A donor with mass ratio 0.25 in a magnetic field of 8: a lower bound from the local energy, built term by term

An electron moves at distance r from a charge 1 fixed at the origin, and at distance ρ from the z axis. Its mass is 0.25 along z and 1 across, so throughout, the z terms of ∇² and of products of gradients are divided by 0.25. A magnetic field of strength 8 is parallel to z. In the symmetric gauge, and with spin left out, it adds 8²/8 times the squared distance from the axis. E is the lowest level with angular momentum 0 about the z axis. In the crystal's effective atomic units
  H = −∇²/2 + V, with V = 8ρ² − 1/r.
A large variational calculation gives E ≈ 2.95128 (computed), and the continuum starts at 4. The task is to prove a lower bound without a basis set.

The configurations are 0 ≤ ρ ≤ r. The lowest state is unique and has no nodes, so it is a function of r and ρ. With Δ = ∇²,
  |∇r|² = 4 − 3ρ²/r², |∇ρ|² = 1, ∇r·∇ρ = ρ/r, Δr = 2/r + 3ρ²/r³, Δρ = 1/ρ.

The local energy of φ = exp(−S) is
  W = Hφ/φ = V + ΔS/2 − |∇S|²/2.
For any state ψ of this form, integration by parts gives ⟨ψ|H − W|ψ⟩ = ∫|∇ψ − ψ∇φ/φ|²/2 ≥ 0, so E ≥ inf W (Barta's inequality). Here S must be finite inside the region. It may have cusps, but no kink across a surface, which would add a delta function to W. W is concave in the coefficients of S, so optimizing them is a convex problem with one constraint for each configuration, and only a few constraints are active. Adding a multiple of f to S changes W at the rate Δf/2 − ∇S·∇f. It can raise the best bound by at most its coefficient times the sum of these rates, weighted by the active constraints' Lagrange multipliers. Limits are for ε → 0⁺. Where W diverges, the constraint is that its leading coefficient is not negative, and the rates are those of that coefficient. The rates use the printed coefficients. Multipliers and optimized values are only computed. The multipliers add up to 1, apart from those where W diverges, and negligible ones are left out. “Proved” means that W ≥ the bound, with its denominators cleared, was verified rigorously for all configurations by Bernstein subdivision. Proved bounds are rounded down, and the gaps and their percentages come from the bounds and E as printed.

Start with S = αr, for which
  W = (α − 1)/r + 3αρ²/(2r³) − 2α² + 3α²ρ²/(2r²) + 8ρ².
With α = 1, E ≥ −2 is proved, which leaves a gap of 5.0 to the computed E.
At the optimum, the active constraints are:
  (1) r = 1, ρ = 0 (along the axis): W = −2α² + α − 1, multiplier 1
  (2) r = ε, ρ = 0 (at the origin, along the axis): εW → α − 1, multiplier 3
Constraint (1) lies on ρ = 0, where
  W = (α − 1)/r − 2α².

Each new term comes from a scan of simple ones, with constants sized from the variational wave function. Every candidate in turn is added, with all the coefficients roughly optimized, and one is picked by how much of the gap it closes, with a penalty for a long Δf. The other candidates shown are sampled afterwards, favouring those that gain, but leaving out any that beat it or nearly tie. Pairs of the candidates shown are tried too, though some may be skipped. A pair is kept only if it looks clearly better than those tried that include the term picked and have no tiny coefficient. The search also tries dropping a term that it added earlier, or changing any constant in it. These tries are reported only when they are adopted.

Round 1. About 55 candidates are tried for a term βf, including these:
  f = ρ², Δf = 4.
  f = ln(0.5 + ρ²), Δf = 8/(1 + 2ρ²)².
  f = ρ³/r, Δf = 9ρ/r − 9ρ⁵/r⁵.
  f = ρ²/(0.5 + ρ²), Δf = −8(2ρ² − 1)/(1 + 2ρ²)³.
With all the coefficients optimized again:
  f | rates at (1), (2) | weighted sum | best β | bound
  ρ² | 2, 0 | 2 | 1.8 | 1.7
  ln(0.5 + ρ²) | 4, 0 | 4 | 1.0 | 0.7
  ρ³/r | 0, 0 | 0 | no gain (meaning under about 1% of what is left to gain)
  ρ²/(0.5 + ρ²) | 4, 0 | 4 | 0.99 | −0.1
Keep ρ², so that S = αr + βρ².
With β = 1.82 and α = 1, E ≥ 1.64 is proved, which leaves a gap of 1.3.
At the optimum, the active constraints are:
  (1) r = 0.5, ρ = 0 (along the axis): W = −2α² + 2α + 2β − 2, multiplier 0.9
  (2) r = 1.5, ρ = 1.5 (perpendicular to the axis): W = −α²/2 − 3αβ − 9β²/2 + 5α/3 + 2β + 52/3, multiplier 0.1
  (3) r = ε, ρ = 0 (at the origin, along the axis): εW → α − 1, multiplier 2.3
Constraint (2) lies on r = ρ, where
  W = (5α − 2)/(2ρ) + 2β + 8ρ² − (α + 2βρ)²/2.

Round 2. About 55 candidates are tried for a term γf, including these:
  f = ρ²/r, Δf = 4/r + 2ρ²/r³ − 9ρ⁴/r⁵.
  f = ln(0.5 + ρ²).
  f = ρ, Δf = 1/ρ. It makes εW → γ/2 at r = 1 + ε, ρ = ε, so γ ≥ 0.
  f = ρ³/r.
  f = rρ²/(5 + r²), Δf = 4r/(5 + r²) + 6ρ²/(r(5 + r²)) + 3ρ⁴/(r³(5 + r²)) − 36rρ²/(5 + r²)² + 12ρ⁴/(r(5 + r²)²) + 32r³ρ²/(5 + r²)³ − 24rρ⁴/(5 + r²)³.
  f = ρ²/(0.3 + r)², Δf = 4/(0.3 + r)² − 12ρ²/(r(0.3 + r)³) − 6ρ⁴/(r³(0.3 + r)³) − 18ρ⁴/(r²(0.3 + r)⁴) + 24ρ²/(0.3 + r)⁴.
With all the coefficients optimized again:
  f | rates at (1), (2), (3) | weighted sum | best γ | bound
  ρ²/r | 4, −7.5, 2 | 7.5 | 0.19 | 2.62
  ln(0.5 + ρ²) | 4, −6.9, 0 | 2.9 | no gain
  ρ | +∞, −6.1, +∞ | +∞ | 0.25 | 2.46
  ρ³/r | 0, −19, 0 | −1.9 | no gain
  rρ²/(5 + r²) | 0.19, −4.1, 0 | −0.24 | −0.68 | 1.67
  ρ²/(0.3 + r)² | 3.1, −2.1, 0 | 2.6 | no gain
Keep ρ²/r, so that S = αr + βρ² + γρ²/r.
With γ = 0.19, β = 1.695 and α = 0.62, E ≥ 2.62 is proved, which leaves a gap of 0.33.
At the optimum, the active constraints are:
  (1) r = 0.5, ρ = 0 (along the axis): W = −2α² + 2α + 2β + 4γ − 2, multiplier 0.55
  (2) r = 0.7, ρ = 0.7 (perpendicular to the axis): multiplier 0.45
  (3) r = ε, ρ = 0 (at the origin, along the axis): εW → α + 2γ − 1, multiplier 0.085

Round 3. About 50 candidates are tried for a term δf, including these:
  f = r²ρ²/(2 + r²), Δf = 4(4r² + 20ρ² + 4r⁴ − 6r²ρ² + 12ρ⁴ + r⁶)/(2 + r²)³.
  f = ρ³/r², Δf = 9ρ/r² + 8ρ³/r⁴ − 24ρ⁵/r⁶.
  f = ρ⁴/r², Δf = 16ρ²/r² + 4ρ⁴/r⁴ − 24ρ⁶/r⁶.
  f = rρ²/(0.5 + r²), Δf = 4r/(0.5 + r²) + 6ρ²/(r(0.5 + r²)) + 3ρ⁴/(r³(0.5 + r²)) − 36rρ²/(0.5 + r²)² + 12ρ⁴/(r(0.5 + r²)²) + 32r³ρ²/(0.5 + r²)³ − 24rρ⁴/(0.5 + r²)³.
  f = ρ⁴/(r³(3 + r)), Δf = 16ρ²/(r³(3 + r)) + 18ρ⁴/(r⁵(3 + r)) − 45ρ⁶/(r⁷(3 + r)) + 14ρ⁴/(r⁴(3 + r)²) − 21ρ⁶/(r⁶(3 + r)²) + 8ρ⁴/(r³(3 + r)³) − 6ρ⁶/(r⁵(3 + r)³).
  f = ln(1 + r), Δf = 2/(r(1 + r)) + 3ρ²/(r³(1 + r)) − 4/(1 + r)² + 3ρ²/(r²(1 + r)²).
  f = ρ²/(3 + r)², Δf = 4/(3 + r)² − 12ρ²/(r(3 + r)³) − 6ρ⁴/(r³(3 + r)³) − 18ρ⁴/(r²(3 + r)⁴) + 24ρ²/(3 + r)⁴.
With all the coefficients optimized again:
  f | rates at (1), (2), (3) | weighted sum | best δ | bound
  r²ρ²/(2 + r²) | 0.22, 0.27, 0 | 0.24 | 0.25 | 2.68
  ρ³/r² | 0, −8.2, 0 | −3.7 | −0.056 | 2.78
  ρ⁴/r² | 0, −6.5, 0 | −2.9 | −0.066 | 2.77
  rρ²/(0.5 + r²) | 1.33, −2.08, 0 | −0.20 | −0.26 | 2.66
  ρ⁴/(r³(3 + r)) | 0, −3.1, 0 | −1.4 | −0.11 | 2.74
  ln(1 + r) | −1.2, 0.055, 1 | −0.55 | no gain
  ρ²/(3 + r)² | 0.16, −0.23, 0 | −0.016 | −4.5 | 2.68
Keep ρ³/r², so that S = αr + βρ² + γρ²/r + δρ³/r².
With δ = −0.06, γ = 0.24, β = 1.694 and α = 0.54, E ≥ 2.774 is proved, which leaves a gap of 0.18.
At the optimum, the active constraints are:
  (1) r = 0.68, ρ = 0.6 (at 62° to the axis): multiplier 0.5
  (2) r = 0.8, ρ = 0.29 (at 21° to the axis): multiplier 0.5
  (3) r = 1.15ε, ρ = 0.15ε (at the origin, at 7° to the axis): the coefficient of 1/ε in W, multiplier 0.18

Round 4. About 50 candidates are tried for a term ηf, including these:
  f = r²ρ²/(2 + r²).
  f = rρ²/(0.5 + r²).
  f = ρ³/r.
  f = ln(2 + r²), Δf = 12/(2 + r²) − 16r²/(2 + r²)² + 12ρ²/(2 + r²)².
  f = ρ²/(1 + ρ), Δf = 4/(1 + ρ) − 5ρ/(1 + ρ)² + 2ρ²/(1 + ρ)³.
  f = ρ⁴/(3 + r)⁴, Δf = 16ρ²/(3 + r)⁴ − 40ρ⁴/(r(3 + r)⁵) − 12ρ⁶/(r³(3 + r)⁵) − 60ρ⁶/(r²(3 + r)⁶) + 80ρ⁴/(3 + r)⁶.
  f = ln(1 + r).
With all the coefficients optimized again:
  f | rates at (1), (2), (3) | weighted sum | best η | bound
  r²ρ²/(2 + r²) | 0.36, 0.37, 0 | 0.37 | 0.28 | 2.854
  rρ²/(0.5 + r²) | −1.3, 0.71, 0 | −0.30 | −0.32 | 2.839
  ρ³/r | −1.43, 1.27, 0 | −0.08 | no gain
  ln(2 + r²) | 0.65, 0.24, 0 | 0.45 | 0.029 | 2.788
  ρ²/(1 + ρ) | −0.89, 0.63, 0 | −0.13 | −0.040 | 2.781
  ρ⁴/(3 + r)⁴ | −0.00099, 0.0025, 0 | 0.00076 | 11 | 2.781
  ln(1 + r) | −0.045, −0.98, 0.89 | −0.35 | −0.012 | 2.782
Keep r²ρ²/(2 + r²), so that S = αr + βρ² + γρ²/r + δρ³/r² + ηr²ρ²/(2 + r²).
With η = 0.28, δ = −0.073, γ = 0.29, β = 1.604 and α = 0.51, E ≥ 2.85 is proved, which leaves a gap of 0.10.
At the optimum, the active constraints are:
  (1) r = 0.64, ρ = 0.2 (at 18° to the axis): multiplier 0.37
  (2) r = 0.48, ρ = 0.45 (at 70° to the axis): multiplier 0.25
  (3) r = 1.22, ρ = 0.76 (at 39° to the axis): multiplier 0.2
  (4) r = 0.87, ρ = 0.48 (at 33° to the axis): multiplier 0.18

Round 5. About 45 candidates are tried for a term ζf, including these:
  f = r²/(3 + r), Δf = 12/(3 + r) − 18r/(3 + r)² + 9ρ²/(r(3 + r)²) + 8r²/(3 + r)³ − 6ρ²/(3 + r)³.
  f = ρ. It makes εW → ζ/2 at r = 1 + ε, ρ = ε, so ζ ≥ 0.
  f = ln(5 + r²), Δf = 12/(5 + r²) − 16r²/(5 + r²)² + 12ρ²/(5 + r²)².
  f = ρ³/r.
  f = ln(2 + r²).
With all the coefficients optimized again:
  f | rates at (1), (2), (3), (4) | weighted sum | best ζ | bound
  r²/(3 + r) | 0.60, 0.95, −0.61, 0.15 | 0.36 | 0.16 | 2.894
  ρ | 1.5, −1.1, −2.5, −1.1 | −0.42 | no gain
  ln(5 + r²) | 0.51, 0.71, −0.48, 0.15 | 0.30 | 0.19 | 2.889
  ρ³/r | 1.25, −0.927, −1.22, 0.926 | 0.15 | 0.016 | 2.856
  ln(2 + r²) | 0.86, 1.6, −1.2, −0.015 | 0.48 | 0.056 | 2.873
Keep r²/(3 + r), so that S = αr + βρ² + γρ²/r + δρ³/r² + ηr²ρ²/(2 + r²) + ζr²/(3 + r).
With ζ = 0.16, η = 0.24, δ = −0.074, γ = 0.282, β = 1.6 and α = 0.468, E ≥ 2.891 is proved, which leaves a gap of 0.060.

In all, S = 0.468r + 1.6ρ² + 0.282ρ²/r − 0.074ρ³/r² + 0.24r²ρ²/(2 + r²) + 0.16r²/(3 + r)
gives E ≥ 2.891. The gap is 1.2% of the first one, and 5.7% of the binding energy. Optimized, all the terms give 2.894, and leaving out one that was added earlier would give:
  without ρ²: 2.09
  without ρ²/r: 1.91
  without ρ³/r²: 2.74
  without r²ρ²/(2 + r²): 2.782